Gap of a frustration-free condensate with 4 modes

N bosons with annihilators a, b, c, d have the Hamiltonian H/N, where H = B₁†B₁ + B₂†B₂ + B₃†B₃ + B₄†B₄ + B₅†B₅ + B₆†B₆ and
B₁ = a² − ac
B₂ = a² − c²
B₃ = ab − d²
B₄ = ac − ad
B₅ = ad − d²
B₆ = b² − c²
Bound the least nonzero level Δ as N → ∞.

All bounds are rounded outwards (lower ones down, upper ones up). The percentage width comes from the printed bounds.

H is a sum of positive terms hᵢⱼ, one for each pair of particles. On monomials in the creation operators it acts by differentiation, and is an integer matrix. Two particles: H = [[4,0,−1,0,0,−2,0], [0,1,0,0,0,0,−2], [−2,0,2,−1,0,0,0], [0,0,−1,2,0,0,−2], [0,0,0,0,2,−2,0], [−2,0,0,0,−2,4,0], [0,−1,0,−1,0,0,4]] on a²,ab,ac,ad,b²,c²,d²; and H = 0 on any other pair. So a pair term has norm at most 6.666.

Upper bounds. A condensate φ on which every B vanishes has zero energy. Move one boson to an eigenvector of the weighted sum of ∇B∇Bᵀ/|φ|². That state is an eigenstate of H/N up to an error of order 1/√N, so each nonzero eigenvalue x is at least Δ. For example, by amplitudes a:b:c:d,
1:1:1:1 has [[7,1,−5,−3], [1,5,−4,−2], [−5,−4,10,−1], [−3,−2,−1,6]]/4, x(16x³ − 112x² + 231x − 143) = 0, so Δ ≤ 1.1825.

Lower bounds. H² sums products of pair terms that coincide (≥ 0), share one particle (T) or are disjoint (R ≥ 0). If T + tR ≥ κH for n particles and some fixed t, averaging over the n-subsets of N particles gives T + tR(n − 3)/(N − 3) ≥ κH(N − 2)/(n − 2). For large N the left side is at most H², so Δ ≥ κ/(n − 2).

Lower bounds on Δ as n grows. Knabe's version uses only the n-particle gap ε and the pair term's norm, and the other columns are κ/(n − 2):
n | largest matrix | gap ε of H ≥ | Knabe (ε − 6.666)/(n − 2) | t = 0 | t = 1 | t = 100 | seconds
3 | 19 | 0.5262 | none | fails (≈ −1.6) | fails (≈ −1.6) | fails (≈ −1.6) | 0.01
4 | 35 | 0.7707 | none | fails (≈ −0.83) | fails (≈ −0.71) | fails (≈ −0.13) | 0.02
5 | 56 | 1.766 | none | fails (≈ −0.54) | fails (≈ −0.12) | 0.459 | 0.03
7 | 120 | 4.59 | none | fails (≈ −0.16) | 0.505 | 1.170 | 0.06
10 | 286 | 10.04 | 0.421 | 0.104 | 0.900 | 1.1762 | 0.3

So 1.1762 ≤ Δ ≤ 1.1825, a width of 0.53% of the upper bound. A worst state (uncertified) at n = 10, t = 100 has mean composition 26:28:23:23%, against 25:25:25:25% for the best condensate above.